The 2pσ level of LiHe⁴⁺ at R = 1.5 bohr

An electron in ℝ³ has H = −½Δ − 3/r_A − 2/r_B in atomic units, with A and B fixed 1.5 apart. In ξ = (r_A+r_B)/1.5 and η = (r_B−r_A)/1.5, 2pσ has axial angular momentum m = 0, no node in ξ and one node in η. We enclose the 2pσ eigenvalue E.

Bounds are rounded outwards (lower ones down, upper ones up). Gaps and percentages come from the printed numbers, unless stated otherwise.

At R = 0 the level is the 2p state of charge 5, at −25/8. 1sσ and 2pσ never cross, so at large R they end at −9/2 (n = 1 on A) and −2 (n = 1 on B), 2pσ with parabolic numbers n₁ = 0, n₂ = 0.

With E = −(8/9)p², 2r_Ar_B(H−E) splits into
X = −∂(ξ²−1)∂ + p²(ξ²−1) − 7.5ξ on ξ > 1 and Y = −∂(1−η²)∂ + p²(1−η²) − 1.5η on |η| < 1.
Let α be X's lowest eigenvalue, and β Y's second. Both grow with p, and they cancel at the p of 2pσ. So any p and λ with α ≥ λ ≥ −β prove E ≥ −(8/9)p², and the reverse inequalities prove the reverse.

For a lower bound take p = 2.1 and λ = −4.18, and put ν = 7.5/2p = 25/14 and x = 4.2(ξ−1). Expand in Laguerre functions, f = e^(−x/2) Σ cₖLₖ(x). X is the diagonal 8.4(k+1/2) − ν(ν−1) − 7.5, plus D†D with D = x d/dx + x/2 − 11/14. D†D is a sum of squares that link neighbouring k. Dropping the squares that reach k ≥ 2 can only lower X + 4.18. It leaves a diagonal tail ≥ 16.2 and this form, exact in the proof and rounded here:
−0.5231c₀² + 7.877c₁² + (0.7857c₀ + c₁)².
Gaussian elimination, here and below on the exact form, gives the pivots 0.0943 (c₀), 2.33 (c₁). Each negative one counts an eigenvalue under λ, and with no negative pivot, α ≥ −4.18.

On series Σ (2l+1)uₗPₗ(η) of Legendre polynomials, Y − 4.18 has the form Σ [(2l+1)(l²+l−5.68)uₗ² + 1.5(l+1)(uₗ−uₗ₊₁)² + 4.41(l+1)(l+2)(uₗ−uₗ₊₂)²/(2l+3)]. Dropping the squares that reach l ≥ 5 leaves a tail ≥ 24.32 and this symmetric 5×5 band matrix:
l | diagonal | to l+1 | to l+2 | pivot
0 | −1.24 | −1.5 | −2.94 | −1.24
1 | −1.248 | −3 | −5.292 | 0.567
2 | 19.6 | −4.5 | −7.56 | 26.0
3 | 60.03 | −6 | – | 10.6
4 | 142.4 | – | – | 137
With one negative pivot, β ≥ 4.18 and E ≥ −(8/9)(2.1)² ≥ −3.920.

For an upper bound keep every square, but set the coefficients with k ≥ 2 or l ≥ 5 to zero, which can only raise α and β. At p = 2.08, λ = −4.2 and ν = 375/208, X + 4.2 gives
−0.5875c₀² + 7.732c₁² + (0.8029c₀ + c₁)² + (−0.1971c₁)²,
which is about −0.42 at (c₀, c₁) = (8, −1), so α < −4.2. Y − 4.2 gives Σ [(2l+1)(l²+l−5.7)uₗ² + 1.5(l+1)(uₗ−uₗ₊₁)² + 4.3264(l+1)(l+2)(uₗ−uₗ₊₂)²/(2l+3)]:
l | diagonal | to l+1 | to l+2 | pivot
0 | −1.316 | −1.5 | −2.884 | −1.32
1 | −1.408 | −3 | −5.192 | 0.302
2 | 19.30 | −4.5 | −7.417 | 25.3
3 | 69.41 | −6 | – | −19.9
4 | 161.4 | – | – | 161
With 2 negative pivots, β < 4.2 and E < −3.845.

Keeping N Laguerre and L Legendre terms, and tuning p, gives these bounds on E. The spreads are the distances between the two bounds on α, and on β, at the true p.
N | L | α spread | β spread | lower | upper | gap/(−E) | time
0 | 0 | – | – | −11.1 | none | – | 8 ms
2 | 3 | 0.0003 | 1 | −4.75 | −3.80 | 25% | 10 ms
2 | 5 | 0.0003 | 0.01 | −3.885 | −3.873 | 0.31% | 8 ms
2 | 7 | 0.0003 | 2×10⁻⁵ | −3.87376 | −3.87348 | 0.0072% | 10 ms
3 | 7 | 4×10⁻⁶ | 2×10⁻⁵ | −3.873553 | −3.873533 | 0.00052% | 7 ms
4 | 9 | 1×10⁻⁷ | 8×10⁻⁹ | −3.87353452 | −3.87353439 | 3.4×10⁻⁶% | 9 ms
The first row, with no squares, solves 2p + 3.75/p − 14.0625/p² = 7. With long cuts but one whole group of squares omitted, the bound is −7.10 without p²(1−η²) (83% too low), −5.85 without 1.5(1−η) (51% too low) and −4.24 without D†D (9.5% too low).

Uncertified, the eigenfunctions of X and Y for 2pσ have ⟨ξ⟩ = 1.286, ⟨ξ²⟩ = 1.733, ⟨η⟩ = −0.530 and ⟨η²⟩ = 0.559. So ⟨1/r_A⟩ = (4/3)(1.286 − 0.530)/(1.733 − 0.559) = 0.859, ⟨1/r_B⟩ = (4/3)(1.286 + 0.530)/(1.733 − 0.559) = 2.06. Their unrounded values give ⟨−½Δ⟩ = 2.83 and, by the virial theorem, dE/dR = 0.70.

Changing B's charge at R = 1.5, cuts that reach a gap of 0.01% before rounding give:
Z_B | p | N | L | E
0 | 1.1 | 2 | 7 | [−1.1251, −1.1249]
0.5 | 1.3 | 2 | 6 | [−1.5954, −1.5951]
1 | 1.6 | 2 | 6 | [−2.1907, −2.1904]
1.5 | 1.8 | 2 | 6 | [−2.9407, −2.9404]
2 | 2.1 | 2 | 6 | [−3.8738, −3.8734]
2.5 | 2.4 | 2 | 6 | [−5.0006, −5.0001]
3 | 2.6 | 2 | 3 | [−6.1841, −6.1833]